Density-matrix bounds for ClCS as the C–Cl bond stretches, (7e, 6o)

The model geometry is Cs, with these bond lengths in Å: C–S 1.57; C–Cl 1.68. Angle: Cl–C–S 135°. From there C–Cl is set to r = 1.68, 2, 2.4, 2.9, 3.4 and 4.2 Å, the pieces moving rigidly. At each point H is the Coulomb Hamiltonian of 7 electrons in the 6 natural orbitals of a ²A′ CASSCF/cc-pVDZ solution, with 16 inner orbitals (13 a′, 3 a″) kept full. This finite model is defined by its integrals in double precision, and its lower bounds say nothing about the continuum.

Orbitals at 1.68 Å (Cs labels; main atomic weights):
1 (a′): σ(C–Cl); Cl 3p 57%, C 2p 25%
2 (a′): in-plane π(C–S); S 3p 70%, C 2p 21%
3 (a″): π(C–S); S 3p 63%, C 2p 36%
4 (a′): in-plane π*(C–S, C–Cl); C 2p 51%, S 3p 23%
5 (a″): π*(C–S); C 2p 59%, S 3p 35%
6 (a′): σ*(C–Cl); C 2p 39%, Cl 3p 36%

E(r) is H's lowest doublet eigenvalue, in millihartree (mEh) from −894.818 hartree. The correlation energy will mean its depth below Φ, the high-spin determinant of these orbitals with most weight in that state. How do the lower bounds hold up along this path, and what do they prove about its shape?

Energy bounds are rounded outwards (lower ones down, upper ones up). The gaps and percentages that follow come from the printed numbers.

⟨H⟩ is linear in the one- and two-electron density matrices (the moments), so its minimum under conditions that every state obeys is a lower bound, here certified in interval arithmetic. The minimizing moments are called the optimum. With annihilators a, occupations n = a†a and their total N, ⟨B†B⟩ ≥ 0 for any linear combination B of monomials aa (D), a†a† (Q) or a†a (G). For aaa (T1) or a†aa (T2), the three-electron terms cancel in ⟨B†B + BB†⟩ ≥ 0. With S_z = S = 1/2, the sum rules are ⟨X(N↑ − 4)⟩ = ⟨X(N↓ − 3)⟩ = ⟨XS₊⟩ = 0 for X = 1 or a†a.

Full CI gives the trial state Ψ (²A′), which is numerically exact, so the gaps below are the lower bounds' own slack.
r | natural occupations | weight of Φ | correlation energy | E ≤
1.68 Å | 1.98 1.97 1.91 1.02 0.09 0.02 | 0.93 | 60.2 | −60.606
2 Å | 1.96 1.95 1.91 1.02 0.10 0.06 | 0.90 | 76.9 | −52.137
2.4 Å | 1.96 1.94 1.93 1.01 0.09 0.09 | 0.90 | 79.4 | −40.014
2.9 Å | 1.97 1.93 1.93 1.00 0.08 0.08 | 0.92 | 71.7 | −44.115
3.4 Å | 1.97 1.93 1.93 1.00 0.08 0.08 | 0.92 | 70.5 | −45.006
4.2 Å | 1.97 1.94 1.93 1.00 0.08 0.08 | 0.92 | 70.1 | −44.521

Lower bounds, with each gap as a share of the correlation energy:
r | DQ | DQG | DQG+T1 | DQG+T1+T2
1.68 Å | −186.8 (210%) | −65.00 (7.3%) | −61.775 (1.9%) | −60.716 (0.18%)
2 Å | −236.1 (239%) | −59.99 (10%) | −54.42 (3.0%) | −52.471 (0.43%)
2.4 Å | −270 (290%) | −51.29 (14%) | −43.32 (4.2%) | −40.593 (0.73%)
2.9 Å | −245 (280%) | −51.19 (9.9%) | −46.57 (3.4%) | −44.592 (0.67%)
3.4 Å | −231.2 (264%) | −50.69 (8.1%) | −47.25 (3.2%) | −45.460 (0.64%)
4.2 Å | −222.3 (254%) | −49.52 (7.1%) | −46.68 (3.1%) | −44.962 (0.63%)
mean seconds | 0.09 | 0.2 | 0.3 | 1.9

Next is the DQG optimum, uncertified. An eigenvalue is the least value of a condition's mean square over B with coefficients of norm 1 (– if above −10⁻⁵).
r | DQG gap | largest difference from Ψ's occupations | T1 eigenvalue | T2 eigenvalue | gap closed by T1
1.68 Å | 4.394 | 0.011 | −0.0074 | −0.0091 | 73%
2 Å | 7.853 | 0.025 | −0.021 | −0.026 | 71%
2.4 Å | 11.276 | 0.028 | −0.024 | −0.033 | 71%
2.9 Å | 7.075 | 0.019 | −0.014 | −0.021 | 65%
3.4 Å | 5.684 | 0.016 | −0.012 | −0.018 | 61%
4.2 Å | 4.999 | 0.015 | −0.012 | −0.018 | 57%

At 1.68 Å, Ψ has the leading weights |222100⟩ 0.929, |220120⟩ 0.025, |211210⟩ 0.019 (digits are occupations of that point's natural orbitals, in order). The DQG optimum violates T1, for example on orbitals 1 [σ(C–Cl)], 3 [π(C–S)], 5 [π*(C–S)] and 6 [σ*(C–Cl)]. Take B₁ = a₆↓a₆↑a₃↓ and B₂ = a₆↑a₅↓a₁↓ (braces are anticommutators).
rounded mean of | Ψ | DQG
{B₁†, B₁} = n₃↓n₆↑n₆↓ + (1−n₃↓)(1−n₆↑)(1−n₆↓) = 1 − n₃↓ − n₆↑ − n₆↓ + n₃↓n₆↑ + n₃↓n₆↓ + n₆↑n₆↓ | 0.0475 | 0.0484
{B₂†, B₂} = n₁↓n₅↓n₆↑ + (1−n₁↓)(1−n₅↓)(1−n₆↑) | 0.0027 | −0.0007
{B₁†, B₂} = −[n₆↑ + (1−n₆↑)]a†₃↓a†₆↓a₅↓a₁↓ = −a†₃↓a†₆↓a₅↓a₁↓ | −0.0086 | −0.0099
The last column's −0.0007 for B₂ is already impossible, and the cross term makes it worse. For B = B₁ + 3B₂, ⟨B†B + BB†⟩ = 0.0484 − 9×0.0007 − 6×0.0099 = −0.0173, against 0.0202 in Ψ. Alone, this 2×2 block gives E ≥ −64.96, closing 0.9% of the gap.

That optimum also violates T2, for example on orbitals 1 [σ(C–Cl)], 3 [π(C–S)], 5 [π*(C–S)] and 6 [σ*(C–Cl)]. Take B₁ = a†₆↓a₅↓a₁↑ and B₂ = a†₁↓a₃↓a₁↑.
rounded mean of | Ψ | DQG
{B₁†, B₁} = n₁↑n₅↓(1−n₆↓) + (1−n₁↑)(1−n₅↓)n₆↓ = n₆↓ + n₁↑n₅↓ − n₁↑n₆↓ − n₅↓n₆↓ | 0.0442 | 0.0429
{B₂†, B₂} = n₁↑(1−n₁↓)n₃↓ + (1−n₁↑)n₁↓(1−n₃↓) | 0.0038 | −0.0009
{B₁†, B₂} = [n₁↑ + (1−n₁↑)]a†₁↓a†₅↓a₆↓a₃↓ = a†₁↓a†₅↓a₆↓a₃↓ | 0.0086 | 0.0099
The last column's −0.0009 for B₂ is already impossible, and the cross term makes it worse. For B = B₁ − 3B₂, ⟨B†B + BB†⟩ = 0.0429 − 9×0.0009 − 6×0.0099 = −0.0246, against 0.0268 in Ψ. Alone, this 2×2 block gives E ≥ −64.97, closing 0.7% of the gap.

At 2.4 Å, where the DQG gap is largest in mEh, Ψ has the leading weights |222100⟩ 0.903, |211111⟩ 0.022, |220120⟩ 0.018. The DQG optimum violates T2, for example on orbitals 1 [σ(C–Cl)], 3 [π(C–S)], 4 [σ*(C–Cl)] and 5 [π*(C–S)]. Take B₁ = a†₅↑a₃↓a₁↓ and B₂ = a†₁↑a₄↓a₁↓.
rounded mean of | Ψ | DQG
{B₁†, B₁} = n₁↓n₃↓(1−n₅↑) + (1−n₁↓)(1−n₃↓)n₅↑ = n₅↑ + n₁↓n₃↓ − n₁↓n₅↑ − n₃↓n₅↑ | 0.922 | 0.932
{B₂†, B₂} = (1−n₁↑)n₁↓n₄↓ + n₁↑(1−n₁↓)(1−n₄↓) | 0.006 | 0.000
{B₁†, B₂} = [n₁↓ + (1−n₁↓)]a†₁↑a†₃↓a₅↑a₄↓ = a†₁↑a†₃↓a₅↑a₄↓ | −0.027 | −0.072
In the last column B₂ has a mean square of about zero, which by Cauchy–Schwarz leaves no room for such a cross term. For B = B₁ + 8B₂, ⟨B†B + BB†⟩ = 0.932 + 64×0.000 − 16×0.072 = −0.220, against 0.874 in Ψ. Alone, this 2×2 block gives E ≥ −51.10, closing 1.7% of the gap.

That optimum also violates T1, for example on orbitals 1 [σ(C–Cl)], 3 [π(C–S)] and 5 [π*(C–S)]. Take B₁ = a₅↓a₁↓a₁↑ and B₂ = a₅↓a₃↓a₃↑.
rounded mean of | Ψ | DQG
{B₁†, B₁} = n₁↑n₁↓n₅↓ + (1−n₁↑)(1−n₁↓)(1−n₅↓) = 1 − n₁↑ − n₁↓ − n₅↓ + n₁↑n₁↓ + n₁↑n₅↓ + n₁↓n₅↓ | 0.038 | 0.029
{B₂†, B₂} = n₃↑n₃↓n₅↓ + (1−n₃↑)(1−n₃↓)(1−n₅↓) | 0.007 | 0.000
{B₁†, B₂} = [n₅↓ + (1−n₅↓)]a†₁↑a†₁↓a₃↓a₃↑ = a†₁↑a†₁↓a₃↓a₃↑ | 0.009 | 0.014
In the last column B₂ has a mean square of about zero, which by Cauchy–Schwarz leaves no room for such a cross term. For B = B₁ − 2B₂, ⟨B†B + BB†⟩ = 0.029 + 4×0.000 − 4×0.014 = −0.027, against 0.030 in Ψ. Alone, this 2×2 block gives E ≥ −51.12, closing 1.5% of the gap.

At 4.2 Å, Ψ has the leading weights |222100⟩ 0.923, |211111⟩ 0.027, |220120⟩ 0.016. The DQG optimum violates T1, for example on orbitals 1 [on C] and 4 [Cl 3p]. For B = a₄↓a₄↑a₁↑, {B†, B} = n₁↑n₄↑n₄↓ + (1−n₁↑)(1−n₄↑)(1−n₄↓) = 1 − n₁↑ − n₄↑ − n₄↓ + n₁↑n₄↑ + n₁↑n₄↓ + n₄↑n₄↓ has the rounded mean 0.000 in Ψ, but −0.005 in that optimum. Alone, this inequality, the better of two tried, gives E ≥ −49.22, closing 6.0% of the gap.

One point's lower bound and another's upper bound enclose E(4.2 Å) − E(1.68 Å), which the trial energies put at 16.085.
conditions | at least | at most | width over that
DQG | −49.52 − (−60.606) = 11.086 | −44.521 − (−65.00) = 20.479 | 58%
DQG+T1 | −46.68 − (−60.606) = 13.926 | −44.521 − (−61.775) = 17.254 | 21%
DQG+T1+T2 | −44.962 − (−60.606) = 15.644 | −44.521 − (−60.716) = 16.195 | 3.4%
DQG proves that 1.68 Å is the lowest of these points in this orbital space, whereas DQ cannot rule out 2 Å, 2.4 Å, 2.9 Å, 3.4 Å or 4.2 Å.